Nine impenetrable particles of unequal masses

Point particles of masses 2, 4, 4, 3, 3, 2, 1, 1 and 4 keep that order in a hard box of length 1. H = −Σ(1/mᵢ)∂ᵢ², and ψ vanishes at every contact, so this is a billiard in a 9-simplex. Bound its ground energy E, in units of π².

Bounds are rounded outwards (lower ones down, upper ones up). Percentages come from the printed bounds.

Equal masses m are free fermions with E = 285/m, and adding mass lowers E, so 285/4 ≤ E ≤ 285.

Let s₀, …, s₉ be the gaps. Their product φ is positive, and its local energy Hφ/φ, whose minimum is a lower bound (Barta), is 1/(s₀s₁) + 1/(2s₁s₂) + 1/(2s₂s₃) + 2/(3s₃s₄) + 2/(3s₄s₅) + 1/(s₅s₆) + 2/(s₆s₇) + 2/(s₇s₈) + 1/(2s₈s₉). Apply AM–GM with the weights (8, 4, 5, 5, 5, 6, 8, 8, 5)/54. The resulting monomial is least at s = (8, 12, 9, 10, 10, 11, 14, 16, 13, 5)/108, so π²E ≥ 8×54³/(5⁵·8²⁴·9⁹·10²⁰·11¹¹·12¹⁸·13¹³·14¹⁴·15¹⁰·16²⁸·20¹⁰)^(1/54), or E ≥ 77.66.

Dropping the kinetic energy of every (k + 1)-th particle turns it into a wall that may stand anywhere. A block between walls costs e/length², and by Hölder the blocks together cost at least (Σ∛e)³. Unequal blocks are triangles and tetrahedra, certified by finite elements. Their e and all cube roots are rounded down.

k | frozen particles | blocks' masses and e | cost
1 | 1, 3, 5, 7, 9 | (4) 1/4; (3) 1/3; (2) 1/2; (1) 1 | (0.629 + 0.693 + 0.793 + 1)³ ≥ 30.22
1 | 2, 4, 6, 8 | (2) 1/2; (4) 1/4; (3) 1/3; (1) 1; (4) 1/4 | (0.793 + 0.629 + 0.693 + 1 + 0.629)³ ≥ 52.48
2 | 1, 4, 7 | (4, 4) 5/4; (3, 2) 2.062; (1, 4) 2.812 | (1.077 + 1.272 + 1.411)³ ≥ 53.15
2 | 2, 5, 8 | (2) 1/2; (4, 3) 1.450; (2, 1) 3.643; (4) 1/4 | (0.793 + 1.131 + 1.538 + 0.629)³ ≥ 68.46
2 | 3, 6, 9 | (2, 4) 1.821; (3, 3) 5/3; (1, 1) 5 | (1.221 + 1.185 + 1.709)³ ≥ 69.68
3 | 1, 5, 9 | (4, 4, 3) 3.888; (2, 1, 1) 11.25 | (1.572 + 2.240)³ ≥ 55.39
3 | 2, 6 | (2) 1/2; (4, 3, 3) 4.237; (1, 1, 4) 9.474 | (0.793 + 1.618 + 2.115)³ ≥ 92.71
3 | 3, 7 | (2, 4) 1.821; (3, 3, 2) 5.427; (1, 4) 2.812 | (1.221 + 1.757 + 1.411)³ ≥ 84.54
3 | 4, 8 | (2, 4, 4) 4.581; (3, 2, 1) 8.116; (4) 1/4 | (1.660 + 2.009 + 0.629)³ ≥ 79.39

Each particle moves in k of its k + 1 rows, so E ≥ 30.22 + 52.48 ≥ 82.70, E ≥ (53.15 + 68.46 + 69.68)/2 ≥ 95.64 and E ≥ (55.39 + 92.71 + 84.54 + 79.39)/3 ≥ 104.0. From above, try Πsᵃ, with a power a for each gap.

gap | adjacent Σ1/m | a | Σ(1/m)/(2a − 1) | mean s
s₀ | 1/2 | 5/4 | 1/3 | 3.5/39 = 0.090
s₁ | 1/2 + 1/4 = 3/4 | 3/2 | 3/8 | 4/39 = 0.103
s₂ | 1/4 + 1/4 = 1/2 | 5/4 | 1/3 | 3.5/39 = 0.090
s₃ | 1/4 + 1/3 = 7/12 | 5/4 | 7/18 | 3.5/39 = 0.090
s₄ | 1/3 + 1/3 = 2/3 | 5/4 | 4/9 | 3.5/39 = 0.090
s₅ | 1/3 + 1/2 = 5/6 | 3/2 | 5/12 | 4/39 = 0.103
s₆ | 1/2 + 1 = 3/2 | 7/4 | 3/5 | 4.5/39 = 0.115
s₇ | 1 + 1 = 2 | 2 | 2/3 | 5/39 = 0.128
s₈ | 1 + 1/4 = 5/4 | 7/4 | 1/2 | 4.5/39 = 0.115
s₉ | 1/4 | 1 | 1/4 | 3/39 = 0.077

With Σ(2a + 1) = 39 and the fourth column's sum, Dirichlet's integral gives π²E ≤ 38×37×(517/120)/4. A polynomial factor improves on it:

degree | terms | E ≤ | excess over 104.0 | time
0 | 1 | 153.5 | 48% | 8 ms
1 | 10 | 151.7 | 46% | 8 ms
2 | 55 | 140.5 | 35% | 10 ms
3 | 220 | 137.1 | 32% | 0.1 s

So 104.0 ≤ E ≤ 137.1, where the lower bound is that of k = 3. The last trial state has the mean gaps (0.084, 0.097, 0.085, 0.089, 0.094, 0.103, 0.124, 0.137, 0.117, 0.070).